A moment hierarchy for spins 3/2 on a polyhedron of 8 triangles and 12 quadrilaterals

All 18 sites have spin s = 3/2. H = Σ J Sᵢ·Sⱼ over 36 bonds:
J = 1 on the path 1–2–…–18, 1–3, 1–5, 2–6, 2–13, 3–13, 4–11, 4–12, 5–8, 5–10, 6–14, 7–14, 7–18, 8–10, 9–18, 11–18, 12–17, 13–16, 15–17, 15–18
It has 6.9×10¹⁰ states and 6 site symmetries. Enclose its ground-state energy E₀.

Bounds are rounded outwards (lower ones down, upper ones up). Gaps and percentages come from the printed bounds.

Luttinger–Tisza. As a matrix, J + diag(μ) ⪰ 0 for μ = 2.9 on {1,9,16}, 1.83 on {2,3,8,10,15,17}, 2.93 on {4,6,7,11,12,14} and 4.63 on {5,13,18}. Then H + ½Σ μSᵢ² is a sum of squares, and E₀ ≥ −½Σ μ s(s+1) = −½(3×2.9×3.75 + 6×1.83×3.75 + 6×2.93×3.75 + 3×4.63×3.75) ≥ −95.907. With s² instead, unentangled states have ⟨H⟩ ≥ −57.544.

Or split H into solvable pieces and their symmetry images, and add up the minima. S(A) sums the spins on the sites A:
  S₅·S(1,4,6) ≥ −(3/2)×(9/2 + 1) = −8.25; likewise S₁₃·S(12,14,16) and S₁₈·S(7,9,11)
  0.5 S(1,2,3)² ≥ 0.5×(1/2)×(3/2) = 0.375; likewise S(8,9,10)² and S(15,16,17)²
  S₂·S(6,13) ≥ −(3/2)×(3 + 1) = −6; likewise S₃·S(4,13), S₈·S(5,7), S₁₀·S(5,11), S₁₅·S(14,18) and S₁₇·S(12,18)
  0.5 S(4,11,12)² ≥ 0.5×(1/2)×(3/2) = 0.375; likewise S(6,7,14)²
Subtract the squares' s(s+1) terms, 7.5×3.75 = 28.125. So E₀ ≥ −3×8.25 + 3×0.375 − 6×6 + 2×0.375 − 28.125 = −87. Luttinger–Tisza's optimum would make S₅·S(1,4,6) ≈ −10.7, below its minimum.

Matrix-product states of spin 0 keeping 10, 30, 100 and 300 multiplets (35 s) certify E₀ ≤ −65.222, −67.722, −68.580 and −68.663. From below, minimize ⟨H⟩ over moments that obey ⟨O†O⟩ ≥ 0 for O in a growing span of operators, and two commutator conditions that any ground state meets. Quadratics are Sᵢ·Sⱼ, Sᵢ×Sⱼ and the symmetric traceless tensors SᵢᵃSⱼᵇ (also with i = j). Gaps are relative to the best trial energy, −68.663:
  the identity and the 18 spins, which is Luttinger–Tisza with the best μ (29 moments, <0.1 s): E₀ ≥ −95.715, gap 39%
  + quadratics on the 36 bonds (434 moments, 0.3 s): E₀ ≥ −70.797, gap 3.1%
  + quadratics on 96 pairs within distance 2 (1639 moments, 5 s): E₀ ≥ −70.061, gap 2.0%
  + quadratics on all 153 pairs (2042 moments, 17 s): E₀ ≥ −69.947, gap 1.9%
  + ⟨[H, Sᵢ·Sⱼ×Sₖ]⟩ = 0 (2042 moments, 16 s): E₀ ≥ −69.882, gap 1.8%
  + ⟨[O†, [H, O]]⟩ ≥ 0 (2042 moments, 51 s): E₀ ≥ −69.662, gap 1.5%
So −3.8702 ≤ E₀/18 ≤ −3.8146. Entanglement gains at least −57.544 + 68.663 = 11.119, and the enclosure's width, 0.999, is 9.0% of that.

The quadratics gain 25.768 in reaching −69.947. That bound falls to −72.426 (10% of the gain lost) without Sᵢ·Sⱼ, falls to −85.017 (58% of the gain lost) without Sᵢ×Sⱼ and falls to −69.955 (under 1% of the gain lost) without the tensors.

Uncertified mean ⟨Sᵢ·Sⱼ⟩ in the last relaxation (trial state in brackets), for 54 of the 153 pairs:
  distance 1: −2.61 (−2.64) on 6 pairs like 1–2, −2.39 (−2.35) on 3 pairs like 1–5, 1.72 (1.93) on 3 pairs like 2–3, −2.83 (−2.79) on 6 pairs like 2–6, −2.11 (−2.13) on 6 pairs like 2–13, −2.35 (−2.35) on 6 pairs like 4–5, −1.38 (−1.32) on 6 pairs like 4–11
  distance 2: 2.06 (2.08) on 6 pairs like 1–4
  distance 3: −0.85 (−0.87) on 6 pairs like 1–7
  distance 4: 0.65 (0.65) on 6 pairs like 1–15
The pieces' gap of 27% arises as the trial state's unrounded correlations give S₅·S(1,4,6) ≈ −7.1 against −8.25, 0.5 S(1,2,3)² ≈ 2.3 against 0.375, S₂·S(6,13) ≈ −4.9 against −6 and 0.5 S(4,11,12)² ≈ 1.7 against 0.375.

With ⟨H⟩ at most the trial energy, quadratics and commutators certify that in any ground state ⟨Sᵢ·Sⱼ⟩, averaged over the 3 pairs like 2–3, is in [0.22, 2.13], out of [−3.75, 2.25]. Likewise S(S+1) ≤ 6, so the total spin is at most 2.